Is there a gap in a qutrit chain with the moves 001 ↔ 010 and 021 ↔ 102 ↔ 120?

Each site of an infinite chain has the states |0⟩, |1⟩, |2⟩, and H = Σhᵢ, where hᵢ acts on 3 consecutive sites as P₁ + 3P₂ + P₃, with orthogonal projectors on
P₁: |001⟩ − |010⟩
P₂: 3|021⟩ − 2|102⟩ + 2|120⟩
P₃: |211⟩
Bound Δ, the infimum of the positive spectrum over all finite defects and domain walls between zero-energy states.

Lower bounds on the levels εₘ are rounded down.

The moves conserve the counts N(1) and N(2). Up to period 3, the repeating patterns on which no term acts are 0, 1, 2, 02, 12, 002, 011, 022 and 122.

On 4 sites, h₁+h₂ splits the strings on which it acts into connected classes. Those with the lowest nonzero levels are:
0001 0010 0100: [[1,−1,0], [−1,2,−1], [0,−1,1]]/2, eigenvalues 0, 1/2, 3/2
0011 0101 (and 2 more with this spectrum): [[1,−1], [−1,1]]/2, eigenvalues 0, 1
0012 0021 0102 0120: [[17,0,−17,0], [0,54,−36,36], [−17,−36,41,−24], [0,36,−24,24]]/34, characteristic polynomial x²(17x² − 68x + 45), eigenvalues 0 (×2), (34 − √391)/17, (34 + √391)/17
0211 1021 1102 1120 1201: [[44,−18,0,0,18], [−18,39,−18,18,−12], [0,−18,12,−12,0], [0,18,−12,12,0], [18,−12,0,0,12]]/17, characteristic polynomial x²(289x³ − 2023x² + 3552x − 900), eigenvalues 0 (×2), 0.304, 2.37, 4.32
1211 (and 4 more with this spectrum): 1

On 5 sites, h₁+h₂+h₃ has these lowest classes:
00011 00101 00110 01001 01010: [[1,−1,0,0,0], [−1,2,0,−1,0], [0,0,1,0,−1], [0,−1,0,2,−1], [0,0,−1,−1,2]]/2, characteristic polynomial x(4x² − 6x + 1)(4x² − 10x + 5), eigenvalues 0, (3 − √5)/4, (5 − √5)/4, (3 + √5)/4, (5 + √5)/4
02101 02110 10201 10210 11020 11200 12001 12010: [[54,0,−36,0,0,0,36,0], [0,88,0,−36,0,0,0,36], [−36,0,24,0,0,0,−24,0], [0,−36,0,78,−36,36,0,−24], [0,0,0,−36,24,−24,0,0], [0,0,0,36,−24,24,0,0], [36,0,−24,0,0,0,41,−17], [0,36,0,−24,0,0,−17,41]]/34, eigenvalues 0 (×3), 0.175, 0.868, 2.41, 3.16, …
02111 10211 11021 11102 11120 11201 12011: [[44,−18,0,0,0,0,18], [−18,56,−18,0,0,18,−12], [0,−18,39,−18,18,−12,0], [0,0,−18,12,−12,0,0], [0,0,18,−12,12,0,0], [0,18,−12,0,0,12,0], [18,−12,0,0,0,0,12]]/17, eigenvalues 0 (×2), 0.166, 0.384, 2.03, 3.34, …
20211 21021 21102 21120 21201: [[44,−18,0,0,18], [−18,39,−18,18,−12], [0,−18,29,−12,0], [0,18,−12,29,0], [18,−12,0,0,12]]/17, characteristic polynomial (x − 1)(289x⁴ − 2312x³ + 5167x² − 2820x + 324), eigenvalues 0.157, 0.572, 1, 2.78, …

Lower bounds. Let εₘ be the least nonzero level of m consecutive terms with open ends. Terms more than 2 apart commute, so their products are ≥ 0, and ‖h‖ ≤ 3. Squaring the block and adding its translates, as Knabe did, then gives Δ ≥ (mεₘ − 2² × 3)/(m − 2), which no length below makes positive. A semidefinite program also looks for a γ for which H² − γH splits into positive m-term pieces and positive distant products, so Δ ≥ γ.
m | largest matrix | εₘ ≥ | in the class of | unknowns in the program | γ | seconds
3 | 8 | 0.1568 | 20211 | 23 | fails (≈ −1.1) | 0.05
4 | 21 | 0.0684 | 202101 | 148 | fails (≈ −0.44) | 0.2
5 | 43 | 0.0367 | 0202101 | – | not run | 0.09
6 | 110 | 0.0233 | 02021001 | – | not run | 0.3

Upper bounds. H maps a finite defect in such patterns only to other shapes and positions of it, and any positive level among these is at least Δ (z is the Bloch phase per step, tried at ±1). A search of hundreds of defects for low levels gave these examples:
- …222 111… cannot move. On it H = 1.
- …111 02 111… and …111 20 111… form a closed class, which travels in steps of 1. On it 17H = [[56−18z−18z⁻¹,−12+18z⁻¹], [−12+18z,12]]. At z = −1 the lowest level is 2/17.
- …000 1 000… only hops, in steps of 1. On it 2H = 2 − z − z⁻¹. Its rank is 0 at z = 1 but 1 at z = −1. So a band rises continuously from zero, as about 0.50 times the squared change in wave number.

Hence Δ = 0, and no block of any length could give a positive bound.